Ground-state bootstrap of a circuit of five Josephson junctions on three islands

Superconducting islands 1, 2 and 3 and the ground, 0, are joined by the junctions 1–0, 1–2, 1–3, 2–3 and 3–0. A junction of the default area, 1, has capacitance C and Josephson energy 2, in units of e²/2C. A further capacitance C joins each of 1–2 and 2–3. H = 4nᵀc⁻¹n + V, where c is the capacitance matrix in units of C, nⱼ = −i ∂/∂φⱼ counts Cooper pairs, with no cut-off, and
  V = −2 cos φ₁ − 2 cos φ₃ − 2 cos(φ₁ − φ₃) − 2 cos(φ₁ − φ₂) − 2 cos(φ₂ − φ₃).
Bound the ground energy E₀ on both sides.

Bounds, including derived ones, are rounded outwards (lower ones down, upper ones up). Gaps and growth factors come from the printed numbers.

Here c = [4, −2, −1; −2, 4, −2; −1, −2, 4], so the charging energy is 2.4n₁² + 4n₁n₂ + 3.2n₁n₃ + 3n₂² + 4n₂n₃ + 2.4n₃². The ground state is invariant under (φ₁, φ₂, φ₃) → (−φ₁, −φ₂, −φ₃) and (φ₁, φ₃) → (φ₃, φ₁). For an angle θ, write i[H, θ] = 2κm with [θ, m] = i, and V′ = i[m, V]. The stationarity of m sin tθ is the recursion 2κt⟨m cos tθ m⟩ = ⟨V′ sin tθ⟩ − ½κt³⟨cos tθ⟩. For instance, at t = 1:
  θ = φ₁: κ = 2.4, m = (6n₁ + 5n₂ + 4n₃)/6, V′ = (6 sin φ₁ + 4 sin φ₃ + 2 sin(φ₁ − φ₃) + sin(φ₁ − φ₂) + sin(φ₂ − φ₃))/3
    ⟨m cos θ m⟩ = (30 − 36⟨cos φ₁⟩ + 5⟨cos φ₂⟩ + 10⟨cos φ₃⟩ − 30⟨cos 2φ₁⟩ − 20⟨cos(φ₁ + φ₃)⟩ + 20⟨cos(φ₁ − φ₃)⟩ − 10⟨cos(2φ₁ − φ₃)⟩ − 5⟨cos(2φ₁ − φ₂)⟩ − 5⟨cos(φ₁ + φ₂ − φ₃)⟩ + 5⟨cos(φ₁ − φ₂ + φ₃)⟩)/144
  θ = φ₁ − φ₃: κ = 1.6, m = 0.5n₁ − 0.5n₃, V′ = sin φ₁ − sin φ₃ + 2 sin(φ₁ − φ₃) + sin(φ₁ − φ₂) + sin(φ₂ − φ₃)
    ⟨m cos θ m⟩ = (10 + 5⟨cos φ₁⟩ + 5⟨cos φ₃⟩ − 8⟨cos(φ₁ − φ₃)⟩ + 5⟨cos(φ₁ − φ₂)⟩ + 5⟨cos(φ₂ − φ₃)⟩ − 5⟨cos(2φ₁ − φ₃)⟩ − 5⟨cos(φ₁ − 2φ₃)⟩ − 10⟨cos(2φ₁ − 2φ₃)⟩ − 5⟨cos(2φ₁ − φ₂ − φ₃)⟩ − 5⟨cos(φ₁ + φ₂ − 2φ₃)⟩)/32

For a real periodic F, H is the local energy ε = (H exp F)/exp F plus a positive form in the operators ∂ⱼ − ∂ⱼF. Take
  F = 0.4 cos φ₁ + 0.4 cos φ₃ + 0.5 cos(φ₁ − φ₃) + 0.6 cos(φ₁ − φ₂) + 0.6 cos(φ₂ − φ₃)
  ∂₁F = −0.4 sin φ₁ − 0.5 sin(φ₁ − φ₃) − 0.6 sin(φ₁ − φ₂)
  ∂₂F = 0.6 sin(φ₁ − φ₂) − 0.6 sin(φ₂ − φ₃)
  ∂₃F = −0.4 sin φ₃ + 0.5 sin(φ₁ − φ₃) + 0.6 sin(φ₂ − φ₃)
  ε = −1.088 − 1.2 cos φ₁ − 0.192 cos φ₂ − 1.2 cos φ₃ + 0.192 cos 2φ₁ + 0.256 cos(φ₁ + φ₃) − 1.672 cos(φ₁ − φ₃) − 1.4 cos(φ₁ − φ₂) − 1.4 cos(φ₂ − φ₃) + 0.192 cos 2φ₃ + 0.16 cos(2φ₁ − φ₃) + 0.096 cos(2φ₁ − φ₂) + 0.096 cos(φ₁ + φ₂ − φ₃) + 0.16 cos(φ₁ − 2φ₃) − 0.192 cos(φ₁ − φ₂ + φ₃) + 0.096 cos(φ₁ − φ₂ − φ₃) + 0.096 cos(φ₂ − 2φ₃) + 0.2 cos(2φ₁ − 2φ₃) + 0.24 cos(2φ₁ − φ₂ − φ₃) + 0.252 cos(2φ₁ − 2φ₂) + 0.24 cos(φ₁ + φ₂ − 2φ₃) + 0.216 cos(φ₁ − 2φ₂ + φ₃) + 0.252 cos(2φ₂ − 2φ₃)
A sum of squares proves ε ≥ −5.81, so E₀ ≥ −5.81.

At level L, an operator O combines products of up to L of V's exponentials, and of up to L − 1 with one nⱼ. Every state has ⟨O†O⟩ ≥ 0, and the ground state is stationary and has ⟨O†[H, O]⟩ ≥ 0 too. The least and greatest ⟨H⟩ that they allow bound E₀, by exactly checked semidefinite duals. The gap is from the lower bound to the best trial energy, relative to the zero-point energy, E₀ − min V ≈ 4.82.

L | operators | lower, from ⟨O†O⟩ alone | lower | upper | gap | seconds
1 | 14 | −5.69 | −5.58 | none | 0.084 | 0.1
2 | 78 | −5.217 | −5.1847 | −3.60 | 0.0019 | 4

Trial states give E₀ ≤ −3.19 (a product state) and E₀ ≤ −5.1756 (all |nⱼ| ≤ 9). With constraints left out at level 2:

restriction | lower | distance from the best trial energy grows by
no exponential multiplies an nⱼ | −5.29 | ×13
⟨O†[H, O]⟩ ≥ 0 only at level 1, stationarity kept | −5.215 | ×4.3
no product of two exponentials | −5.238 | ×6.9
no new operator uses φ₁ or φ₃ | −5.36 | ×20
no new operator uses φ₁ − φ₃ | −5.193 | ×1.9

The constraints bound other means too. The last two columns are uncertified.

mean of | certified at level 2, with ⟨H⟩ ≤ the trial energy | an optimum of ⟨O†O⟩ ≥ 0 at level 1 | product state
cos φ₁ | [0.680, 0.700] | 0.70 | 0.74
cos(φ₁ − φ₂) | [0.7607, 0.7679] | 0.77 | 0.45
cos(φ₁ − φ₃) | [0.7684, 0.7740] | 0.77 | 0.55
n₁² | [0.728, 0.748] | 0.59 | 0.41
n₁n₂ | [−0.314, −0.301] | −0.25 | 0 within 10⁻⁴

O = −sin(φ₁ − φ₂) + sin(φ₂ − φ₃) has zero mean, ⟨O[H, O]⟩ ≤ 2.627 and ⟨O²⟩ ≥ 0.97, so E₁ − E₀ ≤ 2.709 (diagonalization gives 2.461). With a flux phase of π on junction 2–3 instead, level 2 and a trial state put E₀ in [−3.0902, −3.0812], higher by at least 2.08. Second-order perturbation theory gives −5.774, which is provably too low. The harmonic approximation min V + ½Σω, with min V ≈ −10 and ω ≈ 2.83, 3.58, 4, gives −4.795, which is provably too high.